Relaxation rate of the East model with a softened constraint

In equilibrium the sites of an infinite chain independently hold 0 or 1, with probabilities 1/4 and 3/4. Site i is redrawn at rate 1 if site i + 1 is 1, and at rate 1/100 otherwise. Bound the generator's gap Δ.

All bounds are rounded outwards (lower ones down, upper ones up). The percentage width comes from the printed bounds, as does the percentage after “at least”, which is rounded down.

Minus the generator is H = Σhᵢ, where hᵢ = g(1 − average over site i), and the rate g depends on the context, which is written with a dot for that site. Comparison with independent sites gives Δ ≥ 1/100.

On 2 free sites (in parentheses) between fixed ones, the nonzero blocks of H are
(00,01,10,11)0: [[6,−3,−3,0], [−1,301,0,−300], [−1,0,4,−3], [0,−100,−1,101]]/400, characteristic polynomial x(100x − 1)(40000x² − 40800x + 701), eigenvalues 0, 1/100, 0.0175, 1.00
(00,01,10,11)1: [[303,−300,−3,0], [−100,400,0,−300], [−1,0,301,−300], [0,−100,−100,200]]/400, characteristic polynomial x(x − 1)(400x² − 804x + 305), eigenvalues 0, 0.507, 1, 1.50

On 3 free sites, the nonzero blocks of H are
(000,001,010,011,100,101,110,111)0: [[9,−3,−3,0,−3,0,0,0], [−1,304,0,−300,0,−3,0,0], [−1,0,304,−3,0,0,−300,0], [0,−100,−1,401,0,0,0,−300], [−1,0,0,0,7,−3,−3,0], [0,−1,0,0,−1,302,0,−300], [0,0,−100,0,−1,0,104,−3], [0,0,0,−100,0,−100,−1,201]]/400, eigenvalues 0, 1/100, 0.0175, 0.0249, 0.510, …
(000,001,010,011,100,101,110,111)1: [[306,−300,−3,0,−3,0,0,0], [−100,403,0,−300,0,−3,0,0], [−1,0,601,−300,0,0,−300,0], [0,−100,−100,500,0,0,0,−300], [−1,0,0,0,304,−300,−3,0], [0,−1,0,0,−100,401,0,−300], [0,0,−100,0,−1,0,401,−300], [0,0,0,−100,0,−100,−100,300]]/400, eigenvalues 0, 0.361, 0.507, 1, 101/100, …

A short certificate, checked exactly, is M = 0.61{h₁,h₂} + 0.39{h₂,h₃} + {h₁,h₃} + ΣᵢΣ_P aᵢ(P) g(P) Pᵢ ≥ 0, where h = Σg(P) P, with one projector P for each context:
context | g | a₁, a₂, a₃ | g − Σa
·0 | 1/100 | −0.022, −0.005, 0.001 | 0.036
·1 | 1 | 0.4, 0.4, 0.164 | 0.036
The anticommutators have total weight 1 at each distance up to 2, as in H², and farther terms commute and have products ≥ 0. So the translates of M add up to at most H² − 0.036H, and Δ ≥ 0.036.

Upper bounds. A test function Σₓe^(ikx)uₓ gives Δ ≤ f/S, its Dirichlet form over its variance, per site. Below, [w] is 1 where the string w occurs and 0 elsewhere. For u = [0000] at k = 0, f sums probability × rate × |change|² over one direction of each move that contributes: 000(1→0)000 3/16384 × 1/400 × 16; 000(1→0)001 9/16384 × 1/400 × 9; 000(1→0)01 9/4096 × 1/400 × 4; 000(1→0)1 9/1024 × 1/4 × 1; 100(1→0)000 9/16384 × 1/400 × 9; 100(1→0)001 27/16384 × 1/400 × 4; 100(1→0)01 27/4096 × 1/400 × 1; 10(1→0)000 9/4096 × 1/400 × 4; 10(1→0)001 27/4096 × 1/400 × 1; 1(1→0)000 9/1024 × 1/400 × 1. S is the Fourier sum of the covariances at all distances, and both come from unrounded values. The best few distinct bounds from each length of string, with k the best multiple of π/2 or π/3 for each u:
u | mean | covariance at distance 0, 1, … | k | S | f | Δ ≤
[0] | 1/4 | 3/16 | 0 | 3/16 | 903/6400 | 301/400
[00] | 1/16 | 15/256, 3/256 | 0 | 21/256 | 921/25600 | 307/700
[10] | 3/16 | 39/256, −9/256 | π | 57/256 | 0.107 | 0.481
[000] | 1/64 | 63/4096, 15/4096, 3/4096 | 0 | 99/4096 | 1881/204800 | 19/50
[100] | 3/64 | 183/4096, −9/4096, −9/4096 | π/2 | 201/4096 | 0.02697 | 0.550
[0000] | 1/256 | 255/65536, 63/65536, 15/65536, 3/65536 | 0 | 417/65536 | 0.002345 | 0.369
[00000] | 1/1024 | 0.000976, 0.000243, 0.0000601, 0.0000143, … | 0 | 0.001616 | 0.0005984 | 0.371
[000000] | 1/4096 | 0.000244, 0.0000610, 0.0000152, 3.76×10⁻⁶, … | 0 | 0.0004061 | 0.0001526 | 0.376
Optimizing u on 2, 3, 7, 9 sites (2, 4, 64, 256 parameters, 0.5 s) gives Δ ≤ 0.434, 0.335, 0.247, 0.240.

Lower bounds. Let εₘ be the least nonzero level of m consecutive terms with the worst fixed boundary. Terms more than 1 apart commute, so their products are ≥ 0, and ‖h‖ ≤ 1. Squaring the block and adding its translates, as Knabe did, then gives Δ ≥ (mεₘ − 1)/(m − 1), which no length below makes positive. More flexibly, a semidefinite program makes Σᵢⱼhᵢhⱼ/(m − |i − j|) − γΣhᵢ/m + Y⊗1 − 1⊗Y ≥ 0 on the block, where Y acts on the excited states of m − 1 terms, within each class of strings that they connect. Over all translates Y cancels and only distant products are missing, so H² ≥ γH and Δ ≥ γ.
m | largest matrix | εₘ ≥ | that boundary | unknowns in Y | γ | seconds
2 | 4 | 1/100 | …0 | 2 | 0.0216 | 0.01
3 | 8 | 1/100 | …0 | 12 | 0.0372 | 0.01
4 | 16 | 1/100 | …0 | 56 | 0.0521 | 0.02
5 | 32 | 1/100 | …0 | 240 | 0.0670 | 0.06
6 | 64 | 1/100 | …0 | 992 | 0.0819 | 0.6
7 | 128 | 0.0099999 | …0 | 4032 | 0.0968 | 15
8 | 256 | 0.0099999 | …0 | – | not run | 0.06
9 | 512 | 0.0099999 | …0 | – | not run | 0.4

What mattered at m = 6. Each version of that inequality is limited by a worst block state (uncertified), whose products at distance 0, 1, … add up to about the best γ, in units of its energy. With Y = 0 it has ≈0, ≈0, ≈0, ≈0, ≈0, 100% of its energy on successive terms, whereas Y forces equal shares.
version | % of its energy in the leading contexts | products by distance | γ
Y = 0 | ·0: 100 | 0.0100, ≈0, ≈0, ≈0, ≈0, ≈0 | 0.00999
no products beyond distance 1 | ·0: 99, ·1: 1 | 0.0159, 0.0064 | 0.0223
full | ·0: 99, ·1: 1 | 0.0163, 0.0062, 0.0149, 0.0149, 0.0149, 0.0148 | 0.0819

So 0.0968 ≤ Δ ≤ 0.240, a width of 60% of the upper bound. The level ε₉ ≤ 0.0100001, with ≈0, ≈0, ≈0, ≈0, ≈0, ≈0, ≈0, ≈0, 100% of its energy on successive terms, lies at least 89% below Δ: the ends put it inside the bulk gap.